Is there a complete gap above band 1 of a rectangular lattice with plane group pm?

An atom in the infinite continuum has H = −∇² + V with

V = −0.5 cos x + 0.4 cos y + 0.6 cos x sin y.

The coordinates are the phases bᵢ·r of the cell's reciprocal basis, so ∇² = ∂x² + 1.5∂y², with energies in units of ħ²b₁²/2m. Reciprocal vectors G = (h, j) have integer entries, and |G|² = h² + 1.5j². Bound Δ = min E₂(k) − max E₁(k), over the whole Brillouin zone of the primitive cell.

Bounds are rounded outwards (lower ones down, upper ones up), and squared distances are rounded up. Percentages and bounds on Δ come from the printed numbers, unless marked “before rounding” or “by slope”.

Term by term V ≥ −(0.5×1 + 0.4×1 + 0.6×1) = −1.5, and subdividing the cell proves V ≥ v = −1.23.

Symmetry and time reversal leave 1/4 of the zone, a quadrilateral with corners Γ = (0, 0), X = (1/2, 0), Y = (0, 1/2) and S = (1/2, 1/2), where |k|² ≤ 5/8. Plane waves up to a cutoff give upper bounds. On the rest H(k) ≥ d(G) = (|G| − |k|max)² − 1.23. If every d exceeds 1, subtracting Σ V|G⟩⟨G|V/(d − 1) over them (Schur) gives a lower matrix, whose levels below 1 are lower bounds at every k. Where a coarse search puts the edges, the two matrices give:

G² up to | waves | least d | E₁ at S | E₂ at X
4 | 11 | (√5.5 − 0.791)² − 1.23 ≈ 1.2 | [−0.293, 0.074] | [0.285, 0.390]
9 | 23 | (√10 − 0.791)² − 1.23 ≈ 4.4 | [0.0447, 0.0474] | [0.38252, 0.38301]
17.5 | 51 | (√22 − 0.791)² − 1.23 ≈ 14.0 | [0.045807, 0.045808] | [0.382783, 0.382784]

With 51 waves, the symmetry points and corners show that Δ ≤ 0.383 − 0.045 = 0.338:

k | levels for V = 0 | E₁ | E₂
Γ | 0, 1 (×2) | [−0.208, −0.207] | [0.894, 0.895]
X | 1/4 (×2) | [−0.129, −0.128] | [0.382, 0.383]
Y | 3/8 (×2) | [−0.019, −0.018] | [0.428, 0.429]
S | 5/8 (×4) | [0.045, 0.046] | [0.578, 0.579]

In between, use that H(k) − |k|² is affine in k. Cut the domain into six cells and freeze the lowest state of each centre. Its energy is at least E₁ and convex in k, so the corners prove E₁ ≤ 0.134:

corners | top Ritz value there
Γ, Y, (1/4, 1/4) | −0.173, 0.098, −0.087
Γ, X, (1/4, 1/4) | −0.168, −0.048, −0.090
(1/4, 1/4), Y, (1/4, 1/2) | −0.038, 0.024, 0.044
(1/4, 1/4), (1/4, 1/2), S | −0.031, 0.045, 0.116
(1/4, 1/4), X, (1/2, 1/4) | −0.059, −0.104, −0.041
(1/4, 1/4), (1/2, 1/4), S | −0.051, −0.037, 0.134

For E₂, cut the domain afresh, and in each cell add to the lower matrix a large multiple of the projector on the centre's lowest state. That has rank one, so the least eigenvalue μ is still at most E₂. For any point c, μ − |k − c|² is concave in k, so its least value at the corners bounds the whole cell. With rounded entries this gives E₂ ≥ 0.326, as the worst cell keeps the better bound that the same test gave on a larger cell, from which it was cut:

corners | μ there | c | squared distance to c | least difference | bound kept from a larger cell
Γ, Y, (1/4, 1/4) | 0.889, 0.323, 0.580 | Y | 0.375, 0, 0.157 | 0.323 | 0.326 on Γ, Y, S
Γ, (1/4, 0), (1/4, 1/4) | 0.892, 0.538, 0.582 | (0.25, 0.07) | 0.070, 0.008, 0.049 | 0.530 | –
(1/4, 0), X, (1/4, 1/4) | 0.534, 0.341, 0.585 | X | 0.063, 0, 0.157 | 0.341 | –
(1/4, 1/4), Y, S | 0.576, 0.402, 0.496 | (0.16, 0.5) | 0.102, 0.026, 0.116 | 0.376 | –
(1/4, 1/4), X, (1/2, 1/4) | 0.561, 0.370, 0.444 | (0.5, 0.03) | 0.136, 0.002, 0.073 | 0.368 | –
(1/4, 1/4), (1/2, 1/4), S | 0.551, 0.446, 0.496 | (0.5, 0.31) | 0.068, 0.006, 0.055 | 0.440 | –

Conversely, E₁ ≥ 0.04580734 at S and E₂ ≤ 0.38278341 at X, so Δ ≤ 0.33697607. The slack is the distance to that, as a share of its size. Now bisect the worst cell repeatedly, each half keeping its parent's bound if that is better. Here the corner values and distances aren't rounded. For comparison, the last column uses only that √(E + 1.23) has slope at most 1 in k, with at least as many cells.

cells | max E₁ ≤ | min E₂ ≥ | Δ ≥ | slack | time | Δ ≥, by slope
2 + 2 | 0.241 | 0.279 | 0.038 | 89% | 15 ms | −1.546
6 + 6 | 0.134 | 0.326 | 0.192 | 43% | 56 ms | −0.734
24 + 24 | 0.0471 | 0.3825 | 0.3354 | 0.47% | 0.3 s | −0.140
100 + 100 | 0.04580799 | 0.38278333 | 0.33697534 | 0.00022% | 1.3 s | 0.196

So 0.33697534 ≤ Δ ≤ 0.33697607, and the gap is complete. Before rounding, the cutoff's uncertainty in the two levels behind the upper bound makes up nearly all of this interval. Discarding the cells whose bounds rule them out puts the maximum within 0.004 of S and the minimum within 0.0006 of X, up to symmetry, so the gap is indirect.

The same proof at other depths gives:

V scaled by | max E₁ | min E₂ | Δ
0.25 | [0.494, 0.495] | [0.304, 0.305] | [−0.191, −0.189]
0.5 | [0.353, 0.354] | [0.344, 0.345] | [−0.010, −0.008]
0.75 | [0.204, 0.205] | [0.369, 0.370] | [0.164, 0.166]
1 | [0.04580734, 0.04580799] | [0.38278333, 0.38278341] | [0.33697534, 0.33697607]

The gap opens between 0.5 and 0.75 times this depth.